Spin- and valley-polarized electrons in graphene's n = 2 Landau level at ν = 2/5 with Thomas–Fermi repulsion: bounds in the thermodynamic limit

Spin- and valley-polarized electrons are restricted to graphene's n = 2 Landau level of the infinite plane, at filling ν = 2/5. In units of the magnetic length ℓ and e²/ℓ, the potential's Fourier transform is 2πf(q)/q with f = q/(1 + q), the level's form factor is F(q) exp(−q²/4) with F = 1 − (3/4) q² + (1/16) q⁴, and a uniform background cancels the q = 0 term. Bound e, the least energy per particle of a translation-invariant state.

Bounds are rounded outwards (lower ones down, upper ones up). Gaps come from the printed numbers.

A full level has the exchange energy −X, with X = ½∫ f F² exp(−q²/2) dq ≈ 0.11334 (rounded up), and uniform Hartree–Fock has e₀ = −νX ≈ −0.0453. Fourier components b_G of the local filling add Σ b_G² U(G)/(2ν), where U is the direct minus the exchange potential. These periodic states (the crystals are triangular), averaged over translations, bound e from above. Each shows its first shells with |b_G| > 0.002, with U at the unrounded G, and r collects the other shells and the rounding.
Stripes of wave number 1.15, G ≈ 1.15, 2.30, 3.45: e₀ + (5/4)·[2·0.303²·(−0.119) + 2·0.094²·(−0.043) + 2·0.062²·(−0.067) + r] ≤ −0.074, with r ≈ −0.0002.
Electron crystal, G ≈ 1.70, 2.95, 3.41: e₀ + (5/4)·[6·0.193²·(−0.047) + 6·0.048²·(−0.077) + 6·0.018²·(−0.069) + r] ≤ −0.059, with r ≈ −5×10⁻⁵.
Two-electron bubbles, G ≈ 1.20, 2.09, 2.41: e₀ + (5/4)·[6·0.177²·(−0.116) + 6·0.012²·(−0.032) + 6·0.042²·(−0.050) + r] ≤ −0.0768, with r ≈ −0.0029.
Three-electron bubbles, G ≈ 0.98, 1.70, 1.97: e₀ + (5/4)·[6·0.174²·(−0.105) + 6·0.019²·(−0.047) + 6·0.047²·(−0.031) + r] ≤ −0.072, with r ≈ −0.002.

The pair projector on relative angular momentum m has the Fourier transform 4π L_m(q²) exp(−q²/2), with Laguerre's L_m. A positive-definite interaction costs at least its Hartree energy less its self-energy, which for that projector is ν − (−1)^m per particle. Pairs with even m don't occur, so their energies can be changed freely, and the others can be lowered. So add any pair energies w_m with w_m ≤ 0 for odd m and P(q) = f F² + 2q Σ w_m L_m(q²) ≥ 0 for q ≥ 0. Then e ≥ −X − (3/5) Σ_even w_m + (7/5) Σ_odd w_m.
With w₀, …, w₄ = −0.0209, 0, −0.0145, −0.0119, 0, Σ w_m L_m(x) = −0.0473 + 0.0647 x − 0.0502 x²/2! + 0.0119 x³/3!, at x = q². An exact root count shows P ≥ 0, with local minima of 4.3×10⁻⁵ at q ≈ 1.23 and 0.0076 at q ≈ 2.93. So e ≥ −0.11334 + (−3/5)·(−0.0354) + (7/5)·(−0.0119) ≥ −0.1088.
With w₀, …, w₆ = −0.0457, 0, −0.0296, −0.0245, −0.0114, 0, 0.0009, Σ w_m L_m(x) = −0.1103 + 0.1729 x − 0.158 x²/2! + 0.0521 x³/3! + 0.0021 x⁴/4! − 0.0054 x⁵/5! + 0.0009 x⁶/6!, at x = q². An exact root count shows P ≥ 0, with local minima of 4.9×10⁻⁵ at q ≈ 1.29, 0.0080 at q ≈ 2.67 and 0.0066 at q ≈ 3.90. So e ≥ −0.11334 + (−3/5)·(−0.0858) + (7/5)·(−0.0245) ≥ −0.0962.

The table gives the best such bound, with w_m to six places, as more m are used, so its rows are separate certificates that can beat the more coarsely rounded working above. It also describes the dual optimum (uncertified): the rings where P = 0, which carry all its structure factor, and its pairs per particle in each channel, which would be 4/5 without correlations.
m ≤ | e ≥ | gap | first rings, q | pairs, m = 1, 3, … | time
0 | −0.1134 | 116% | – | – | 20 ms
2 | −0.1134 | 116% | – | – | 60 ms
4 | −0.1087 | 101% | 1.23, 2.93 | 0.72, 0 | 0.2 s
6 | −0.0961 | 61% | 1.29, 2.69, 3.91 | 0.58, 0, 0.61 | 50 ms
8 | −0.0961 | 61% | 1.29, 2.69, 3.91 | 0.58, 0, 0.59, 3.20 | 0.1 s
12 | −0.0958 | 60% | 1.29, 2.64, 3.41 | 0.58, 0, 0.69, 2.72 | 0.2 s
20 | −0.0957 | 60% | 1.29, 2.62, 3.40 | 0.57, 0, 0.77, 2.48 | 0.3 s
32 | −0.0956 | 60% | 1.29, 2.59, 3.17 | 0.57, 0, 0.79, 2.40 | 0.7 s
So −0.0956 ≤ e ≤ −0.0768, with the lower bound from the row m ≤ 32, whose own certificate isn't printed. Gaps are shares of e₀ − (−0.0768) = 0.0315, and include the trial state's error.

Other fillings, with m ≤ 20:
ν | e ≥ | e ≤ | best state tried
1/6 | −0.0609 | −0.0566 | electron crystal
1/4 | −0.0781 | −0.0626 | electron crystal
1/3 | −0.0881 | −0.0736 | two-electron bubbles
1/2 | −0.1067 | −0.0823 | stripes of wave number 1.1